Local-energy lower bounds in the ¹Pᵉ sector of (μ⁻, μ⁻, ⁴He)

Particles 1 and 2 are muons of mass 1, and 3 is a ⁴He nucleus of mass 35.28, idealized as nonrelativistic point charges in continuous space. With ħ, e and the muon's mass set to 1,
H = p₁²/2 + p₂²/2 + p₃²/70.56 − 2/r₁ − 2/r₂ + 1/r₁₂,
where r₁ and r₂ are measured from particle 3 and p₃ = −p₁ − p₂.
The ¹Pᵉ sector has L = 1, even parity and symmetry in the positions of 1 and 2. It has no s orbitals, so its continuum starts at E∞ = −0.48621830…, the 2p energy of (μ⁻, ⁴He), whose reduced mass is about 0.9724. Bound the bottom E₁ of its spectrum from below without knowing any higher level, with gaps relative to the binding energy B = E∞ − E₁.

Bounds and the final range are rounded outwards (lower ends down, upper ends up). Gaps come from the printed numbers.

Barta's inequality. Every function of the sector with L_z = 1 is A times a function of r₁, r₂, r₁₂, with wⱼ = xⱼ + iyⱼ and A = w₁z₂ − z₁w₂. Exchange symmetry forces a node on r₁ = r₂. Take φ = N exp(−S) with N = A(r₂² − r₁²), which needn't be normalizable. Writing ψ = φf gives ⟨H⟩ = ∫ |φ|² Σᵢ|∇ᵢf|²/(2mᵢ) + ⟨Hφ/φ⟩, so E₁ is at least the infimum of the local energy Hφ/φ = V + Σᵢ(ΔᵢS − |∇ᵢS|² + 2∇ᵢS·∇ᵢN/N)/(2mᵢ), as the kinetic energy annihilates N. The poles of the potential V cancel if S's slope in each distance is exactly that pair's reduced mass times its attraction, divided by 1 plus the order of N's zero where that pair meets, here (882/907) × 2/2 and −0.5 × 1/3. That gives S₀ ≈ 0.972437r₁ + 0.972437r₂ − (1/6)r₁₂ and, with θᵢ the angle at particle i,
Hφ/φ ≈ −1.000 + 0.162 cos θ₁ + 0.162 cos θ₂ − 0.027 cos θ₃ + (2 + 0.0551268 cos θ₃)/(r₁ + r₂),
whose last term is positive and vanishes far out. The rest is least on a straight line, since a stationary triangle would need all three cosines' coefficients to share a strict sign. With particle 1, 2 or 3 in the middle it is −1.027, −1.027 or −0.649, so E₁ ≥ −1.03. Dropping the repulsion and p₃² gives −13/18, which is better. From above, 142 Hylleraas terms give E₁ ≤ −0.564051, which sets the scale B ≈ 0.07783.

Cubic corrections. Take S = S₀ + P/(ℓ² + r₁² + r₂²) with ℓ = 20, where the cubic P leaves those slopes unchanged wherever two particles meet. Hφ/φ is concave in P, so the best P solves a convex problem. Its terms were dropped one at a time, always the one least missed on a sample of triangles. The table admits them in the reverse order, and gives the best bound so far:
term added | E₁ ≥ | gap/B
(r₁³ + r₂³) | −0.894 | 4.2
(r₁ + r₂)(r₁r₂ − r₁₂²) | −0.77 | 2.6
r₁₂² | −0.694 | 1.7
r₁₂³ | −0.6441 | 1.0
[r₁r₂(r₁ + r₂ − r₁₂) + r₁₂(r₁² + r₂²)/2] | −0.6366 | 0.93
(r₁² + r₂²) | −0.6293 | 0.84
With all the terms, ℓ = 3 gives −0.672, ℓ = 7 gives −0.6464 and ℓ = 60 gives −0.687.

Certificates. Clearing denominators turns Hφ/φ − E into a polynomial of degree 12, and its Bernstein coefficients are checked to be nonnegative on boxes of size and shape that cover all triangles, however large. With P's coefficients rounded, which can cost a little,
P = −0.49(r₁³ + r₂³) proves E₁ ≥ −0.894;
P = 2.8r₁₂² − 0.59(r₁³ + r₂³) − 0.063(r₁ + r₂)(r₁r₂ − r₁₂²) proves E₁ ≥ −0.696;
P = 2.97r₁₂² − 0.872(r₁³ + r₂³) − 0.229r₁₂³ − 0.323(r₁ + r₂)(r₁r₂ − r₁₂²) + 0.153[r₁r₂(r₁ + r₂ − r₁₂) + r₁₂(r₁² + r₂²)/2] proves E₁ ≥ −0.637. On a few triangles, the local energy of S₀ compares as follows with that for the last P, whose three parts use the unrounded slopes:
r₁, r₂, r₁₂ | Hφ/φ for S₀ | S's three slopes | V | terms linear in S | quadratic term | Hφ/φ
7, 14, 7 | −0.929 | 0.771, 0.325, −0.00135 | −0.286 | 0.235 | −0.368 | −0.419
7, 14, 21 | −0.557 | 0.883, 0.421, 0.00451 | −0.381 | 0.274 | −0.487 | −0.594
7, 35, 42 | −0.603 | 1.08, 0.0685, −0.0250 | −0.31905 | 0.30542 | −0.56983 | −0.58346
14, 70, 70 | −0.804 | 1.06, 0.0353, 0.0313 | −0.157143 | 0.150557 | −0.582491 | −0.589077
21, 28, 35 | −0.732 | 0.577, 0.206, 0.127 | −0.138 | 0.025 | −0.274 | −0.387
42, 56, 70 | −0.753 | 0.613, 0.201, 0.116 | −0.069 | 0.009 | −0.289 | −0.349

What holds the cubic bound down at ℓ = 20. The dual optimum (uncertified) is a distribution over the triangles where Hφ/φ is least, here with r₁ ≤ r₂. Each row merges nearby triangles and shows the heaviest:
weight | r₁, r₂, r₁₂
34% | 6.4, 6.5, 12.9 (flat)
28% | 1.03, 6.64, 5.61 (flat)
14% | 66, 261, 288
13% | 0.64, 6.88, 6.24 (flat)
11% | infinitely large, as ≈ 0 : 1.00 : 1.00 (flat)
< 1% | all others

Higher degrees. Take S = S₀ + P/(ℓ² + r₁² + r₂²)ⁿ, with P of degree 2n + 1 and ℓ from a coarse scan:
n | coefficients | ℓ | E₁ ≥ | gap/B | seconds
1 | 6 | 20 | −0.6293 | 0.84 | 0.3
2 | 23 | 20 | −0.56846 | 0.057 | 3
3 | 55 | 10 | −0.564728 | 0.0087 | 20
4 | 106 | 7 | −0.564182 | 0.0017 | 60
So −0.564182 ≤ E₁ ≤ −0.564051. The binding energy lies between 0.077832 and 0.077964.